Relaxation rate of a birth–death process with pairwise autocatalysis

A count n = 0, 1, 2, … rises by one at rate b(n) = 8 + 0.25n(n − 1) (inflow + pairwise autocatalysis) and falls by one at rate d(n) = 0.1n(n − 1)(n − 2) + 2 min(n, 5) (three-body loss + service). Bound the generator's gap Δ, with no cut-off on n.

Bounds are rounded outwards (lower ones down, upper ones up), and the constant B in Hardy's inequality is rounded up. Percentages come from the printed bounds.

For any observable f, the differences f(n+1) − f(n) decay under a tridiagonal matrix whose row n is −d(n), a(n) = b(n) + d(n+1), −b(n+1). Constants drop out, so its lowest level is Δ. A positive trial vector with successive ratios v(n) gives Chen's Barta-type bound Δ ≥ inf κ(n), κ = a(n) − d(n)/v(n−1) − b(n+1)v(n).
With v = 1, κ = 0.3n² − 0.8n for n ≥ 5, and runs 2, 1.5, 1.6, 2.3, 3.6, 3.5, …. Its least value is at n = 1, so Δ ≥ 3/2.

From π(n+1)/π(n) = b(n)/d(n+1), the equilibrium π runs 0.022, 0.087, 0.173, 0.223, 0.204, 0.140, 0.083, 0.041, 0.018, 0.0064, 0.0020, …, with median 3. Hardy's inequality gives Δ ≥ 1/(4B), where B is the largest product of a tail's probability and the resistance Σ1/(πb) between it and the median. From the unrounded π, the largest on each side are 0.1083 × 2.121 for n ≤ 1 and 0.2912 × 0.9174 for n ≥ 5. So Δ ≥ 1/(4 × 0.268) ≥ 0.932.

To force κ ≥ x, take p(n) = b(n+1)v(n) from the pivots p(n) = a(n) − x − b(n)d(n)/p(n−1):
n | b | d | a | p at x = 2.95, rounded down | at 2.96, up
0 | 8 | 0 | 10 | 7.05 | 7.04
1 | 8 | 2 | 12 | 6.78 | 6.768
2 | 8.5 | 4 | 15.1 | 7.135 | 7.117
3 | 9.5 | 6.6 | 19.9 | 8.162 | 8.131
4 | 11 | 10.4 | 27 | 10.03 | 9.971
5 | 13 | 16 | 35 | 11.31 | 11.18
6 | 15.5 | 22 | 46.5 | 13.39 | 13.04
7 | 18.5 | 31 | 62.1 | 16.31 | 15.16
8 | 22 | 43.6 | 82.4 | 20.63 | 16.17
9 | 26 | 60.4 | 108 | 28.92 | 7.922
10 | 30.5 | 82 | 139.5 | 50.07 | −179.1
11 | 35.5 | 109 | 177.5 | – | –
As p(10) ≥ b(11), continue with v = 1. Then κ(11 + j) − 2.95 ≥ 0.3j² + 5.8j + 24.55 ≥ 0, so Δ ≥ 2.95. The pivot −179.1 shows that a finite block has a level at or below 2.96, so Δ ≤ 2.96.

The same two tests, with x optimized:
pivots kept | tail v | Δ ≥ | Δ ≤ | width over the best upper bound | seconds
2 | 1 | 1.59 | 6.88 | 179% | 0.03
4 | 1 | 1.91 | 4.25 | 79% | 0.02
6 | 1 | 2.55 | 3.34 | 27% | 0.03
8 | 1 | 2.896 | 3.024 | 4.3% | 0.03
10 | 1 | 2.9503 | 2.9613 | 0.37% | 0.04
12 | 1 | 2.95403 | 2.95464 | 0.021% | 0.03
14 | 1 | 2.95419 | 2.95423 | 0.0014% | 0.04

So 2.95419 ≤ Δ ≤ 2.95423, a width of 0.0014% of the upper bound. Hardy reaches 32% of that bound, and v = 1 reaches 51%. The test function n has ⟨b⟩/Var n ≈ 11.2/3.31, about 1.15 times that bound (uncertified).